Moment bounds for a linear bridge between formally t₂g³ and t₂g⁴ ions

The cluster has eight orbitals and 11 electrons, with model parameters in eV:
- ion A: orbitals xz, yz and xy at ε = −18, with xz raised by 0.3; U = 8, J = 1
- ligand L: orbitals x and y at ε = −8; U = 4, J = 0.8
- ion B: orbitals xz, yz and xy at ε = −23.5, with yz raised by 0.3; U = 8, J = 1
Each atom has Σ εᵢnᵢ + U Σ nᵢ↑nᵢ↓, plus Kanamori's (U − 5J/2)nᵢnⱼ − 2J Sᵢ·Sⱼ + J(c†ᵢ↑c†ᵢ↓cⱼ↓cⱼ↑ + h.c.) for each pair of its orbitals. The hopping −t Σσ (c†ᵢσ cⱼσ + h.c.) has t = 0.4 for A(xz)–L(x), A(yz)–L(y), B(xz)–L(x) and B(yz)–L(y).

E(S) is this finite model's lowest energy with total spin S, measured from −113.4 eV, the rounded minimum without hopping. Do high-degree operators on single atoms or bilinears between atoms give the better lower bound?

Bounds are rounded outwards (lower ones down, upper ones up). Gaps and percentages come from the printed numbers.

Writing n(s) for n electrons with spin s, the interacting atoms have these lowest energies at and near their fillings:
- A: 2(0) at −29; 2(1) at −31; 3(1/2) at −35.744; 3(3/2) at −38.7; 4(0) at −34.825; 4(1) at −36.7
- L: 2(0) at −12.8; 2(1) at −14.4; 3(1/2) at −16; 4(0) at −16
- B: 3(1/2) at −52.244; 3(3/2) at −55.2; 4(0) at −56.825; 4(1) at −58.7; 5(1/2) at −57.2

Without hopping, a lowest state has 3(3/2) on A, 4(0) on L and 4(1) on B, at −38.7 − 16 − 58.7. With it, numerical eigenvectors give E(1/2) ≤ −0.3168, E(3/2) ≤ −0.3133 and E(5/2) ≤ −0.3075. For certified lower bounds we minimize ⟨H⟩ over symmetric moments that make ⟨X†Y⟩ positive semidefinite for X and Y in one list for the whole cluster, in a state annihilated by Σnᵢ − 11, by the total Sᶻ − S and S⁺, and by operators that lead to an impossible sector. The list always has 1, c, c† and the bilinears within each atom.

One route adds the bilinears between atoms, which gives the D, Q and G conditions. The other makes each interacting atom's density matrix positive, and adds the spin-½ parts of its cubic operators c†cc, with adjoints, in which just one orbital, a hopping one, appears an odd number of times. For example, with A's orbitals numbered in order, the commutator of c₁↑ with that atom's energy is −17.7c₁↑ + 8n₁↓c₁↑ + 5n₂↑c₁↑ + 6n₂↓c₁↑ − S⁻₂c₁↓ + c†₁↓c₂↓c₂↑ + 5n₃↑c₁↑ + 6n₃↓c₁↑ − S⁻₃c₁↓ + c†₁↓c₃↓c₃↑. Sets that were too large or didn't converge for S = 1/2 are left out.

constraints | moments for each S | seconds | E(1/2) ≥ | E(3/2) ≥ | E(5/2) ≥ | gap/|E(1/2)|
atomic density matrices | 383, 383, 383 | 1.2 | −0.687 | −0.529 | −0.3174 | 117%
those + cubic | 947, 947, 947 | 5.9 | −0.3671 | −0.3514 | −0.3088 | 16%
DQG | 678, 678, 678 | 2.7 | −0.3420 | −0.3266 | −0.3123 | 8.0%
DQG + atomic density matrices | 803, 803, 803 | 8.0 | −0.3266 | −0.3184 | −0.3090 | 3.1%

For the doublet, which hopping takes down to −0.317 eV, the atomic route leaves 2.0 times the gap that DQG does. The trial states put the quartet 3.5 meV above the doublet, but the best bracket on E(3/2) is 5.1 meV wide, so the table doesn't prove that order. These are some uncertified optimal moments for S = 1/2, each rounded on its own, where a hop is Σσ (c†c + h.c.).

mean of | first row | with cubic | DQG | last row | trial state, symmetrized
electrons in A(xz) | 1.000 | 1.019 | 1.037 | 1.026 | 1.024
electrons in A(yz) | 1.000 | 1.020 | 1.050 | 1.034 | 1.031
electrons in A(xy) | 1.000 | 1.000 | 1.006 | 1.000 | 1.000
electrons in L(x) | 1.831 | 1.904 | 1.877 | 1.919 | 1.925
electrons in L(y) | 1.809 | 1.901 | 1.882 | 1.926 | 1.932
electrons in B(xz) | 1.359 | 1.136 | 1.089 | 1.056 | 1.051
electrons in B(yz) | 1.000 | 1.019 | 1.059 | 1.040 | 1.037
electrons in B(xy) | 2.000 | 2.000 | 2.000 | 2.000 | 2.000
spin squared on A | 3.747 | 3.677 | 3.580 | 3.643 | 3.653
spin squared on B | 1.551 | 1.803 | 1.806 | 1.879 | 1.891
hop A(xz)–L(x) | 0.804 | 0.414 | 0.381 | 0.328 | 0.310
hop A(yz)–L(y) | 0.811 | 0.429 | 0.418 | 0.365 | 0.348
hop L(x)–B(xz) | 0.640 | 0.445 | 0.495 | 0.459 | 0.437
hop L(y)–B(yz) | 0.816 | 0.462 | 0.448 | 0.399 | 0.375
spin product of A and B | −2.152 | −2.303 | −2.231 | −2.328 | −2.345

Scaling every hopping changes the comparison as follows.

S | factor | E(S) ≤ | with cubic | gap | DQG | gap
1/2 | 0.25 | −0.02143 | −0.0237 | 11% | −0.02154 | 0.51%
1/2 | 0.5 | −0.0841 | −0.0947 | 13% | −0.0858 | 2.0%
1/2 | 2 | −1.0872 | −1.294 | 19% | −1.270 | 17%
1/2 | 4 | −3.3756 | −3.950 | 17% | −3.690 | 9.3%
3/2 | 0.25 | −0.021414 | −0.0230 | 7.4% | −0.021495 | 0.38%
3/2 | 0.5 | −0.0839 | −0.0910 | 8.5% | −0.0851 | 1.4%
3/2 | 2 | −1.0553 | −1.240 | 18% | −1.1420 | 8.2%
3/2 | 4 | −3.1513 | −3.719 | 18% | −3.304 | 4.8%
5/2 | 0.25 | −0.021383 | −0.021394 | 0.051% | −0.021432 | 0.23%
5/2 | 0.5 | −0.08345 | −0.08359 | 0.17% | −0.08406 | 0.73%
5/2 | 2 | −1.0016 | −1.0066 | 0.50% | −1.0151 | 1.3%
5/2 | 4 | −2.7977 | −2.8090 | 0.40% | −2.8122 | 0.52%